Three qubits on a triangle with antisymmetric exchange, and one mode with transverse coupling

With Pauli matrices X, Y, Z and an untruncated oscillator a, in units of a's quantum,
H = Z₁ + Z₂ + 2Z₃ + 0.5(X₁Z₂ − Z₁X₂ − X₁Z₃ + Z₁X₃ + X₂Z₃ − Z₂X₃) + a†a + (0.5(X₁ + X₃) − X₂)(a + a†).
Bound the ground energy E from below, by sums of squares and by constraints on the ground state's moments.

Bounds are rounded outwards (lower ones down, upper ones up). Gaps and percentages come from the printed numbers, unless stated otherwise.

H is real. A Ritz state with up to 20 quanta gives E ≤ −5.81551268, which is S ≈ 1.82 below the uncoupled level at −4.000. Dropping the square A†A with A = 0.5(X₁ + X₃) − X₂ + a leaves −1.5 + Z₁ + Z₂ + 2Z₃ + X₁X₂ + X₂X₃ + 0.5(X₁Z₂ − Z₁X₂ − X₁X₃ − X₁Z₃ + Z₁X₃ + X₂Z₃ − Z₂X₃), so E ≥ −6.1742, a gap of 0.20 S.

Any other squares A†A may be dropped too, if what remains acts on the qubits alone. Letting A combine a, a† and qubit operators of the same symmetry gives −5.8283, closing 96% of that gap. Further terms in A, the best pair first, with the runners-up in brackets:
X₁X₂a and X₁X₂a†: −5.81620, 99.8% closed (in their place, the pair with X₂a would reach about −5.81773 and that with X₁a −5.81878).

Allowing every A that is linear in the oscillator is the same as minimizing ⟨H⟩ over moments of degree 2 with all ⟨A†A⟩ ≥ 0, and gives −5.815524. An eigenstate also has ⟨[H, O]⟩ = 0, which that optimum violates. Of the most violated cases, these four gain most, with shares from unrounded bounds:
[H, Z₂Z₃a] = iY₂Z₃ − 0.5iZ₂Y₃ − 0.5X₁Z₂Z₃ − i(Y₂a − Y₃a) − Z₂Z₃a + i(Z₁Y₂Z₃a − Z₁Z₂Y₃a) + 2i(Y₂Z₃a² + Y₂Z₃a†a) − i(Z₂Y₃a² + Z₂Y₃a†a) has the mean −3.0e-4. Imposed alone, it closes under 1% of what is left.
[H, Z₁Z₂X₃a] = −0.5Z₁Z₂ − 0.5iY₁Z₂X₃ + iZ₁Y₂X₃ − i(Y₁X₃a − Y₂X₃a) − Z₁Z₂X₃a + 4iZ₁Z₂Y₃a − i(Y₁Z₂X₃a² + Y₁Z₂X₃a†a) + 2i(Z₁Y₂X₃a² + Z₁Y₂X₃a†a) has the mean 3.2e-4. Imposed alone, it closes under 1% of what is left.
[H, X₁Z₂Z₃a] = −0.5Z₂Z₃ + iX₁Y₂Z₃ − 0.5iX₁Z₂Y₃ − i(X₁Y₂a − X₁Y₃a) − X₁Z₂Z₃a + 2iY₁Z₂Z₃a + 2i(X₁Y₂Z₃a² + X₁Y₂Z₃a†a) − i(X₁Z₂Y₃a² + X₁Z₂Y₃a†a) has the mean 2.7e-4. Imposed alone, it closes under 1% of what is left.
[H, Y₁Y₂X₃a] = −0.5Y₁Y₂ − iY₁Z₂X₃ + 0.5iZ₁Y₂X₃ − i(X₁Y₂a − Y₁X₂a) − 2i(X₁Y₂X₃a + Y₁X₂X₃a) − Y₁Y₂X₃a + 4iY₁Y₂Y₃a − 2i(Y₁Z₂X₃a² + Y₁Z₂X₃a†a) + i(Z₁Y₂X₃a² + Z₁Y₂X₃a†a) has the mean 3.2e-4. Imposed alone, it closes under 1% of what is left.
A ground state has ⟨O†[H, O]⟩ ≥ 0 as well, since O cannot lower its energy. One case limits the fourth moment:
O = a²: ⟨X₁a†²a + X₃a†²a − 2X₂a†²a + 2a†²a²⟩ ≤ 0.

In the table O runs over the products whose commutator fits the degree, and ⟨Oᵢ†[H, Oⱼ]⟩ is a positive matrix. A row keeps the bound from a subset of its constraints if that came out higher.
constraints | moments | lower bound | gap/S | time
degree 2: squares | 199 | −5.815524 | 6.2e-6 | 60 ms
and [H, O] | 199 | −5.81551284 | 8.8e-8 | 90 ms
and O†[H, O] | 199 | −5.81551271 | 1.6e-8 | 0.7 s
degree 4: squares alone | 491 | −5.815524 | 6.2e-6 | 0.4 s
and O†[H, O] for O = a² | 491 | −5.8155217 | 5.0e-6 | 0.6 s
and [H, O] | 491 | −5.81551279 | 6.0e-8 | 0.9 s
and O†[H, O] | 491 | −5.81551271* | 1.6e-8 | 20 s
*Proved, but the solver was too inaccurate to tell whether these constraints give more.
Squares of degree 4 alone gain nothing, as their quartic terms cannot cancel. The solver's residuals are bounded with the ground state's ‖aᵏψ‖ ≤ 2ᵏ, which follows from taking those powers for O.

With ⟨H⟩ held below the Ritz bound, the sixth row encloses these moments of the equal mixture of ground states:
moment | first row's optimum (uncertified) | proved
⟨Z₁⟩ | −0.139 | [−0.1390, −0.1388]
⟨Z₂⟩ | −0.211 | [−0.2111, −0.2109]
⟨Z₃⟩ | −0.861 | [−0.8612, −0.8611]
⟨X₁Z₂⟩ | 0.204 | [0.2036, 0.2037]
⟨Z₁X₂⟩ | −0.128 | [−0.1285, −0.1284]
⟨X₁Z₃⟩ | 0.848 | [0.8478, 0.8480]
⟨Z₁X₃⟩ | −0.010 | [−0.0103, −0.0101]
⟨X₂Z₃⟩ | −0.849 | [−0.8492, −0.8490]
⟨Z₂X₃⟩ | 0.161 | [0.1606, 0.1607]